A particle in a polyiamond of 38 triangles

·· ·· ·· ·· ·· ·· ▲A ▼B ▲C ·· ·· ·· ·· ··
·· ·· ▼D ▲E ▼F ▲G ▼H ▲I ▼J ▲K ·· ·· ·· ··
▲L ▼M ▲N ▼O ▲P ▼Q ▲R ▼S ▲T ▼U ▲V ·· ·· ··
·· ·· ·· ▲W ▼X ▲Y ▼Z ▲a ▼b ▲c ▼d ▲e ▼f ▲g
·· ·· ▲h ▼i ·· ·· ·· ▼j ·· ▼k ·· ▼l ·· ··

These equilateral triangles of side 1 are joined along their common edges. Bound the lowest eigenvalue λ₁ of the continuum −∇² with hard walls. Is the uncorrected Crouzeix–Raviart level a lower bound?

Bounds are rounded outwards (lower ones down, upper ones up), and the tabulated levels μ are rounded down. Gaps and percentages come from the printed numbers.

The area is 19√3/2, so Faber–Krahn gives λ₁ ≥ 1.104. Along the three lattice directions, chord lengths ℓ are at most (6, 5, 4) in Q; (6, 4, 4) in R, S and Z; (5, 4, 4) in G, H and J. Each chord costs at least π²/ℓ², |∇ψ|² is 2/3 of the three squared derivatives' sum, and no triangle, listed or not, has a smaller Σ1/ℓ² than the first, so λ₁ ≥ (2π²/3)(1/36 + 1/25 + 1/16) ≥ 0.8571.

Crouzeix–Raviart functions are linear on each triangle and match only at edge midpoints. Their lowest level μ obeys μu = 16u − 4s, where s sums u over the other edges of an edge's two triangles. By Collatz–Wielandt, the largest s/u for any positive u on the 44 inner edges bounds μ from below:

edge | u | s | s/u ≤
AB | 15 | 41 + 13 = 54 | 3.600
AH | 41 | 15 + 64 + 70 = 149 | 3.635
BC | 13 | 15 + 31 = 46 | 3.539
CJ | 31 | 13 + 62 + 36 = 111 | 3.581
DE | 17 | 27 + 33 = 60 | 3.530
EF | 27 | 17 + 33 + 46 = 96 | 3.556
EO | 33 | 17 + 27 + 25 + 50 = 119 | 3.607
FG | 46 | 27 + 64 + 75 = 166 | 3.609
GH | 64 | 41 + 46 + 75 + 70 = 232 | 3.625
GQ | 75 | 46 + 64 + 73 + 90 = 273 | 3.640
HI | 70 | 41 + 64 + 62 + 87 = 254 | 3.629
IJ | 62 | 31 + 70 + 87 + 36 = 224 | 3.613
IS | 87 | 70 + 62 + 96 + 89 = 317 | 3.644
JK | 36 | 31 + 62 + 38 = 131 | 3.639
KU | 38 | 36 + 66 + 36 = 138 | 3.632
LM | 3 | 8 | 2.667
MN | 8 | 3 + 25 = 28 | 3.500
NO | 25 | 33 + 8 + 50 = 91 | 3.640
OP | 50 | 33 + 25 + 73 + 51 = 182 | 3.640
PQ | 73 | 75 + 50 + 51 + 90 = 266 | 3.644
PX | 51 | 50 + 73 + 26 + 35 = 184 | 3.608
QR | 90 | 75 + 73 + 96 + 83 = 327 | 3.634
RS | 96 | 87 + 90 + 83 + 89 = 349 | 3.636
RZ | 83 | 90 + 96 + 50 + 64 = 300 | 3.615
ST | 89 | 87 + 96 + 66 + 75 = 324 | 3.641
TU | 66 | 38 + 89 + 75 + 36 = 238 | 3.607
Tb | 75 | 89 + 66 + 63 + 55 = 273 | 3.640
UV | 36 | 38 + 66 + 27 = 131 | 3.639
Vd | 27 | 36 + 36 + 23 = 95 | 3.519
WX | 26 | 51 + 8 + 35 = 94 | 3.616
Wi | 8 | 26 + 3 = 29 | 3.625
XY | 35 | 51 + 26 + 50 = 127 | 3.629
YZ | 50 | 83 + 35 + 64 = 182 | 3.640
Za | 64 | 83 + 50 + 63 + 35 = 231 | 3.610
ab | 63 | 75 + 64 + 35 + 55 = 229 | 3.635
aj | 35 | 64 + 63 = 127 | 3.629
bc | 55 | 75 + 63 + 36 + 25 = 199 | 3.619
cd | 36 | 27 + 55 + 25 + 23 = 130 | 3.612
ck | 25 | 55 + 36 = 91 | 3.640
de | 23 | 27 + 36 + 10 + 10 = 83 | 3.609
ef | 10 | 23 + 10 + 3 = 36 | 3.600
el | 10 | 23 + 10 = 33 | 3.300
fg | 3 | 10 | 3.334
hi | 3 | 8 | 2.667

So μ ≥ 16 − 4×266/73 = 104/73, from PQ. Liu's bound 1/λ₁ ≤ 1/μ + (0.1893h)² allows for what such functions miss on triangles of side h. With h = 1 it gives λ₁ ≥ 1.355. From above, take a continuous piecewise linear ψ with these values on the lattice with h = 1/2, where dots lie on the wall:

                             ·   ·   ·
                           ·   4   4   ·
         ·   ·   ·   ·   ·   8   9   7   ·
           ·   2   4   8  12  15  14   8   ·
     ·   ·   ·   5  10  15  18  19  15   8   ·
   ·   0   0   2   7  13  18  20  18  14   7   ·
 ·   ·   ·   ·   ·   8  13  16  17  14  10   4   ·   ·   ·
               ·   3   6   9  10  10   8   5   2   0   0   ·
             ·   1   ·   ·   ·   4   ·   2   ·   0   ·   ·   ·
           ·   0   ·           ·   ·   ·   ·   ·   ·
         ·   ·   ·               ·       ·       ·

With Σψ² = 5308 and Σψψ′ = 14150 over neighbouring pairs, λ₁ ≤ 32(15924 − 14150)/(15924 + 14150) ≤ 1.888. On finer meshes, the same two methods give:

h | edges | μ | lower | upper | gap/upper | time
1/2 | 202 | 1.6498 | 1.625 | 1.873 | 13% | 20 ms
1/4 | 860 | 1.70832 | 1.7018 | 1.7880 | 4.8% | 30 ms
1/8 | 3544 | 1.7301 | 1.7284 | 1.7601 | 1.8% | 90 ms
1/16 | 14384 | 1.73856 | 1.7381 | 1.7502 | 0.69% | 1.1 s (also bounding λ₂ to λ₅)

Given λ₂ ≥ 3.64 from the last mesh, Lehmann–Goerisch with 3809 quartic functions narrows this to 1.744112 ≤ λ₁ ≤ 1.744161.

At h = 1, μ ≈ 1.491. With λ₁ ≈ 1.7441, and from h = 1 to 1/16, μ/λ₁ − 1 is −15%, −5.4%, −2.1%, −0.80% and −0.32%. So μ isn't seen to exceed λ₁ on these meshes, though only Liu's term guarantees a bound. That term accounts for 21% of the slack at h = 1/2 and 7.7% at 1/16.